Exactly solvable pieces for the spin-1 Heisenberg model on the pendant-spin star lattice, J = (1, 1/4, 1)

Spins 1 sit on the infinite star lattice with one extra site hanging from every site. Its 2D cell has twelve sites (A1 to A6, B1 to B6), and A6(0,−1) is A6 shifted by (0,−1) cells. Each cell's 15 bonds form three symmetry classes:
class 1, J₁ = 1: A1–A2, A1–A4, A2–A4, A3–A5, A3–A6, A5–A6 (making triangles)
class 2, J₂ = 1/4: A1–A6(0,−1), A2–A3, A4–A5(−1,0) (making dimers)
class 3, J₃ = 1: A1–B3, A2–B1, A3–B2, A4–B4, A5–B5, A6–B6 (to the pendant sites, making dimers)
H = Σ J Sᵢ·Sⱼ counts each bond once, with ħ = 1. Bound the ground-state energy per site, e.

Decimal bounds are rounded outwards (lower ones down, upper ones up). Gaps and percentages come from the printed numbers.

Let cₖ be the mean of ⟨S·S⟩ over class k. The classes have 1/2, 1/4 and 1/2 bonds per site, so e = (1/2)c₁ + (1/16)c₂ + (1/2)c₃. An operator inequality on a small piece, averaged over its symmetry copies, constrains c₁, c₂ and c₃ in any state. Minimizing e under such constraints gives a lower bound. A piece's sites are numbered as listed, and a sum of spins shares its letter with its quantum number.

Single bonds allow −2 ≤ c₁, c₂, c₃ ≤ 1, so e ≥ −17/8, with the optimum c = (−2, −2, −2).

Stars.
(a) On the two-arm star {A1, B3, A6(0,−1)}, K = S₂+S₃ and T = S₁+K give S₁·K = (1/2)T(T+1) − (1/2)K(K+1) − 1, with minimum −3 at (K, T) = (2, 1) (next −2 at (1, 0), then −1 at (1, 1) and (2, 2)). Its bonds 1–3 (class 2) and 1–2 (class 3) give c₂ + c₃ ≥ −3, which the last optimum's −4 violates.
(b) The two-arm star {A1, A2, B3} has the levels of (a). Its bonds 1–2 (class 1) and 1–3 (class 3) give c₁ + c₃ ≥ −3, which the last optimum's −4 violates.
(c) On the three-arm star {A1, A2, A4, B3}, K = S₂+S₃+S₄ and T = S₁+K give S₁·K = (1/2)T(T+1) − (1/2)K(K+1) − 1, with minimum −4 at (K, T) = (3, 2) (next −3 at (2, 1), then −2 at (1, 0)). Its bonds 1–2, 1–3 (class 1) and 1–4 (class 3) give 2c₁ + c₃ ≥ −4, which the last optimum's −6 violates.
By (a), (b) and (c), e = (1/16)(c₂ + c₃) + (3/8)(c₁ + c₃) + (1/16)(2c₁ + c₃) ≥ −3/16 − 9/8 − 1/4 = −25/16, now at c = (−1, −1, −2).

Simplices.
(d) On the triangle {A1, A2, A4}, T = S₁+S₂+S₃ gives S₁·S₂ + S₁·S₃ + S₂·S₃ = (1/2)T(T+1) − 3, with minimum −3 at T = 0 (next −2 at 1, then 0 at 2). Its three bonds of class 1 give 3c₁ ≥ −3, which the last optimum's −3 just meets.
They gain nothing, as c = (−1, −1, −2) still satisfies the one inequality kept for these pieces.

Pieces with weighted inner bonds.
(e) On the tailed triangle {A1, B3, A2, A4}, K = S₃+S₄, L = S₂+K and T = S₁+L give 2S₁·L + S₃·S₄ = T(T+1) − L(L+1) + (1/2)K(K+1) − 4, with minimum −7 at (K, L, T) = (1, 2, 1) and (2, 3, 2) (next −6 at (0, 1, 0)). Its bonds 1–3, 1–4, 3–4 (class 1) and 1–2 (class 3), counted with their weights, give 5c₁ + 2c₃ ≥ −7, which the last optimum's −9 violates.
By c₃ ≥ −2, (a) and (e), e = (19/80)c₃ + (1/16)(c₂ + c₃) + (1/10)(5c₁ + 2c₃) ≥ −19/40 − 3/16 − 7/10 = −109/80, now at c = (−3/5, −1, −2).

Trial states give upper bounds.
Point the spins in a plane, with A1 at 0°, A2 at 120°, A3 at 300°, A4 at 240°, A5 at 60°, A6 at 180°, B1 at 300°, B2 at 120°, B3 at 180°, B4 at 60°, B5 at 240°, B6 at 0° in every cell. Then c₁ = cos 120°, c₂ = cos 180° and c₃ = cos 180°, so e ≤ −13/16 = −0.8125.
Put A3, A4, A6, B1, B3 and B5 down and A1, A2, A5, B2, B4 and B6 up in every cell. Then 4 of 6, 3 of 3 and 6 of 6 bonds are antiparallel, so c = (−1/3, −1, −1) and e ≤ −35/48 < −0.7291.
On each antiparallel bond of class 1 or 3, with i up and j down, now apply exp(−2iθ SˣᵢSʸⱼ), and write s = sin θ, u = cos θ. These gates commute, and a partner of spin S shortens a site's mean spin by u^(2S). Summing 2S over a site's partners gives m = 4 (A1, A2, A3, A6), 6 (A4, A5) and 2 (B1, B2, B3, B4, B5, B6). With g = uᵐ⁻¹, a gated bond's ⟨S·S⟩ is multiplied by gᵢgⱼ + s(gᵢ + gⱼ), and any other's by u^(2S) for each partner that its ends don't share:
  c₁ = (1/3)u⁴ − (2/3)u⁸ − (2/3)su³ − (2/3)su⁵
  c₂ = −(2/3)u⁸ − (1/3)u¹²
  c₃ = −(2/3)u⁴ − (1/3)u⁶ − su − (2/3)su³ − (1/3)su⁵
At s = 0.28, c ≈ (−0.5152, −0.6852, −1.3372) and e ≤ −0.9690.
Or isolate the bonds {A1, B3}, {A2, B1}, {A3, B2}, {A4, B4}, {A5, B5} and {A6, B6}, repeated in every cell. Rotation-averaged ground states make all other bonds vanish. So e ≤ (−6 × 2)/12 = −1.

Each row keeps the pieces above it, except in the last column. Gaps run from the exact fractions above to the −1 of the product of pieces, relative to its magnitude.
pieces added | inequalities kept for these pieces (the strongest for each left side) | e ≥ | gap | e ≥ from these and single bonds
single bonds | 6 | −2.1250 | 113% | −2.1250
stars | 8 | −1.5625 | 56% | −1.5625
simplices | 1 | −1.5625 | 56% | −1.6250
pieces with weighted inner bonds | 14 | −1.3625 | 36% | −1.3625
The last column also rests on:
  5c₁ + 2c₂ + 2c₃ ≥ −9, from weights 2 (1–2, 1–3, 1–4, 1–5) and 1 (4–5) on the 5-site piece {A1, B3, A6(0,−1), A2, A4}
  for simplices, e = (1/16)c₂ + (1/2)c₃ + (1/6)(3c₁) ≥ −1/8 − 1 − 1/2 = −13/8
  for pieces with weighted inner bonds, e = (3/10)c₃ + (11/160)(5c₁ + 2c₃) + (1/32)(5c₁ + 2c₂ + 2c₃) ≥ −3/5 − 77/160 − 9/32 = −109/80
Of the inequalities kept in all rows together, 17 aren't printed above, as no bound in the table needs them.

So −1.3625 ≤ e ≤ −1.0000. The product of pieces, with c = (0, 0, −2), leaves slack 0 in c₃ ≥ −2, 1 in (a) and 3 in (e). Multiplied by 19/80, 1/16 and 1/10, that is 0%, 17% and 83% of the gap of 29/80. With e ≤ −1, single bonds and the lettered inequalities force −1.000 ≤ c₁ ≤ 0.125; c₃ ≤ −0.750.